13 repelling beads joined by 18 springs

Classical beads a to m move in a plane. Each of the springs ab, ag, bc, bk, cd, cj, cm, de, dj, dl, ef, em, fg, gh, hi, ij, il, jk has the energy r²/2, and each of the 78 pairs of beads adds 1/r, r being their distance. Springs can cross. Enclose the lowest energy E₀.

Bounds are rounded outwards (lower ones down, upper ones up), the best c down, and energies in other dimensions up. Unless stated otherwise, gaps come from the printed bounds.

For any w > 0, 1/r ≥ m(w) − wr²/2 with m = (3/2)w^(1/3), and equality at w = 1/r³. Giving each pair a weight w leaves Σ m(w) plus a quadratic form in the positions, with the matrix Ω = L − L(w), where L is the springs' graph Laplacian and L(w) that of the weights. So Ω ⪰ 0 proves E₀ ≥ Σ m(w).

Equal weights. The degrees are 2, 3, 4, 4, 3, 2, 3, 2, 3, 4, 2, 2, 2, and det(λ − L) = λ(λ − 3)(λ³ − 9λ² + 23λ − 13)(λ⁴ − 12λ³ + 47λ² − 70λ + 33)². Its lowest nonzero root, 0.7857, must cover the eigenvalue 13w of L(w), so w = 0.06043 (rounded down) and E₀ ≥ 45.91.

Paths. There are 18, 27, 30, 3 pairs at graph distances D = 1, 2, 3, 4. Try w = c/D³. By Cauchy–Schwarz a pair's r² is at most D times the sum of r² along a shortest path, so it loads each spring there by c/D², shared equally among such paths. The loads, divided by c, are
bc de ij: 1 + 4/4 + (13/2)/9 + (1/2)/16 = 2.7535
ab ef hi: 1 + 3/4 + 7/9 + 1/16 = 2.5903
ag fg gh: 1 + 3/4 + 6/9 + 1/16 = 2.4792
cm dl jk: 1 + 3/4 + (9/2)/9 + (1/2)/16 = 2.2813
cd cj dj: 1 + 3/4 + (7/2)/9 + (1/2)/16 = 2.1701
bk em il: 1 + 2/4 + (5/2)/9 + (1/2)/16 = 1.809
Loads up to 1 keep Ω ⪰ 0, so c ≈ 0.3632. The unrounded c gives m ≈ 1.0702, 0.5351, 0.3567, 0.2675 and E₀ ≥ 45.21. Testing Ω directly allows c = 0.5181, for 50.90.

Free weights. E is convex in the Gram matrix of the beads, so its minimum in 12 dimensions is easy to find, and its unrounded distances give the best w, here rounded down.
pairs | D | r | w | m | r in 2D
ab ef hi | 1 | 1.482 | 0.306 | 1.0108 | 1.55–1.69
ag fg gh | 1 | 1.446 | 0.33 | 1.0366 | 0.95–2.02
bc de ij | 1 | 1.534 | 0.277 | 0.9778 | 1.30–2.01
bk em il | 1 | 1.240 | 0.524 | 1.2093 | 1.02–1.41
cd cj dj | 1 | 1.274 | 0.483 | 1.1769 | 0.95–1.28
cm dl jk | 1 | 1.393 | 0.37 | 1.0769 | 1.09–1.57
ac df hj | 2 | 2.546 | 0.0606 | 0.5892 | 2.26–3.12
af ah fh | 2 | 2.374 | 0.0747 | 0.6317 | 1.52–3.36
ak fm hl | 2 | 2.500 | 0.0639 | 0.5997 | 2.33–3.04
bd ci ej | 2 | 2.526 | 0.062 | 0.5937 | 2.38–2.57
bg eg gi | 2 | 2.528 | 0.0618 | 0.5930 | 1.37–3.15
bj ce di | 2 | 1.833 | 0.162 | 0.8177 | 1.16–2.27
bm el ik | 2 | 2.613 | 0.056 | 0.5739 | 1.59–3.50
ck dm jl | 2 | 1.780 | 0.177 | 0.8422 | 1.34–1.84
cl dk jm | 2 | 2.534 | 0.0614 | 0.5918 | 1.99–2.65
ad ch fj | 3 | 3.138 | 0.0323 | 0.4777 | 2.95–3.93
ae bh fi | 3 | 2.984 | 0.0376 | 0.5025 | 2.24–3.87
ai bf eh | 3 | 3.003 | 0.0369 | 0.4994 | 1.22–3.89
aj cf dh | 3 | 2.715 | 0.0499 | 0.5522 | 2.17–3.35
am fl hk | 3 | 3.247 | 0.0292 | 0.4619 | 1.51–4.27
be bi ei | 3 | 2.850 | 0.0431 | 0.5259 | 1.82–3.67
bl ek im | 3 | 3.449 | 0.0243 | 0.4345 | 2.42–3.95
cg dg gj | 3 | 2.899 | 0.041 | 0.5172 | 2.78–3.56
gk gl gm | 3 | 3.322 | 0.0272 | 0.4511 | 1.69–4.06
kl km lm | 3 | 3.147 | 0.032 | 0.4762 | 2.34–3.40
al fk hm | 4 | 3.857 | 0.0174 | 0.3887 | 2.29–4.65
Ω has the diagonal 0.887, 1.366, 1.741, 1.741, 1.366, 0.887, 1.62, 0.887, 1.366, 1.741, 0.586, 0.586, 0.586, and exact elimination finds only the positive pivots 0.887, 0.823, 1.18, 1.56, 1.05, 0.398, 0.332, 0.171, 0.02, 0.837, 0.002, 0.001. So E₀ ≥ 52.82. Weights of 14 digits (0.01 s) give 52.84, and with the best of 150 descents in 2D,
52.84 ≤ E₀ ≤ 56.51.

Relative to the upper bound, the gap is 19% with equal weights, 20% with paths, 9.9% with the best c and 6.5% with free weights. The relaxed optimum spans 3 dimensions (numerically), with Σx² = 14.5, 12.6, 12.6 along its principal axes. The trial has Σx² = 22.6, 19.8. Of the gap, from unrounded values, 10.8% is the quadratic form Ω, and the tangents lose 89.2%, led by the rows of ai (11.3%), ag (9.0%) and am (8.0%). The best energies found in 1D (81.99) and in 3D (52.85) obey the same bound.